The hyperfine ground state of a metal ion with 10 nuclei

A spin 1/2, S₁, has H = Σ A S₁·I (model values, MHz) with 4 × ¹⁹F (I = 1/2, A = 20), 2 × ¹⁹F (I = 1/2, A = 10), 1 × ³¹P (I = 1/2, A = 3), 2 × ¹⁴N (I = 1, A = −4) and 1 × ⁵¹V (I = 7/2, A = −60). Bound the lowest energy E₀.

Bounds are rounded outwards (lower ones down, upper ones up), term by term in the sums for δ. Errors come from the printed bounds.

E₀ is at least the sum of the minima of H's parts, and for spins a ≤ b a dot product lies between −a(b+1) and ab. Nucleus by nucleus, E₀ ≥ −4×20×(1/2)×(1/2 + 1) − 2×10×(1/2)×(1/2 + 1) − 3×(1/2)×(1/2 + 1) − 2×4×(1/2)×1 − 60×(1/2)×(7/2) = −186.25.

Call the groups' total spins S₂ to S₆. A star of bonds has no sign problem, so by Perron–Frobenius the ground state has each at its largest size, K = 4×1/2 = 2 for S₂, 2×1/2 = 1 for S₃, 1/2 for S₄, 2×1 = 2 for S₅ and 7/2 for S₆. Lieb–Mattis gives its total spin, S = |2 + 1 + 1/2 − 2 − 7/2 − 1/2| = 5/2. The collinear state gives E₀ ≤ −(1/2)×(20×2 + 10×1 + 3×1/2 + 4×2 + 60×7/2) = −134.75, and group by group E₀ ≥ −20×(1/2)×(2 + 1) − 10×(1/2)×(1 + 1) − 3×(1/2)×(1/2 + 1) − 4×(1/2)×2 − 60×(1/2)×(7/2) = −151.25.

Slice the couplings into nested layers, each with one coupling to a sum of spins S(…):
  10 S₁·S₂ ≥ −10×(1/2)×(2 + 1) = −15
  7 S₁·S(2,3) ≥ −7×(1/2)×(3 + 1) = −14
  3 S₁·S(2,3,4) ≥ −3×(1/2)×(7/2 + 1) = −6.75
  −4 S₁·S₅ ≥ −4×(1/2)×2 = −4
  −60 S₁·S₆ ≥ −60×(1/2)×(7/2) = −105
So E₀ ≥ −144.75.

The negative couplings give at least −109, and the positive ones can be treated better. For spin 1/2 and A > 0 the ground state has every group up and the central spin down, mixed with single flip-flops. Its energy is −ΣAK/2 − δ, where the secular equation reads δ = Σ A²K/(2ΣAK + 2δ − A). Here 2ΣAK = 103 and A²K = 20²×2 = 800, 10²×1 = 100, 3²×1/2 = 4.5. The right side falls with δ, so upper and lower bounds alternate, starting from half the largest A:
  δ ≤ 10 gives δ ≥ 800/103 + 100/113 + 4.5/120 ≥ 7.766 + 0.884 + 0.037 = 8.687
  δ ≥ 8.687 gives δ ≤ 800/100.374 + 100/110.374 + 4.5/117.374 ≤ 7.971 + 0.907 + 0.039 = 8.917
  δ ≤ 8.917 gives δ ≥ 800/100.834 + 100/110.834 + 4.5/117.834 ≥ 7.9338 + 0.9022 + 0.0381 = 8.8741
  δ ≥ 8.8741 gives δ ≤ 800/100.7482 + 100/110.7482 + 4.5/117.7482 ≤ 7.9406 + 0.903 + 0.0383 = 8.8819
So E₀ ≥ −109 − (103/4 + 8.8819) = −143.6319.

From above, couple spins of sizes a and b to c (a ⊗ b → c), step by step. In a coupled state Sᵢ acts as gᵢS(X) (projection theorem), with g = 1 at first. Joining X to Y adds the energy G times the product S(X)·S(Y), where G = Σ A gᵢgⱼ over the bonds between them:
  Align S(1,6) to 4: g = 1/8 for spin 1/2 and 7/8 for spin 7/2, inner bonds −60×1.75 = −105.
  Align S(2,3) to 3: g = 1/3 for spin 1 and 2/3 for spin 2.
  S(1,6) with S(2,3), 4 ⊗ 3 → 1: product (2 − 20 − 12)/2 = −15, G = 20×(1/8)×(2/3) + 10×(1/8)×(1/3) = 25/12, energy −31.25; g scales by (20 − 15)/2 = 5/2 and −3/2.
  S(1,2,3,6) with S₅, 1 ⊗ 2 → 3: product (12 − 2 − 6)/2 = 2, G = −4×(5/16) = −1.25, energy −2.5; g scales by (2 + 2)/12 = 1/3 and 2/3.
  S(1,2,3,5,6) with S₄, 3 ⊗ 1/2 → 5/2: product (8.75 − 12 − 0.75)/2 = −2, G = 3×(5/48) = 0.3125, energy −0.625.
So E₀ ≤ −105 − 31.25 − 2.5 − 0.625 = −139.375, with S = 5/2.

Diagonalizing 221 states certifies −140.669 ≤ E₀ ≤ −140.668 MHz. Measured from the upper end, and relative to the 5.918 that it gains below the collinear state, the errors are 770% for nuclei, 179% for groups, 69% for layers, 50% for δ and 22% for the coupled state. At total Sᶻ = 5/2, ⟨Sᶻ⟩ ≈ 0.350 for S₁, −1.292 for S₂, −0.669 for S₃, −0.351 for S₄, 1.868 for S₅ and 2.595 for S₆, which add up to it apart from rounding.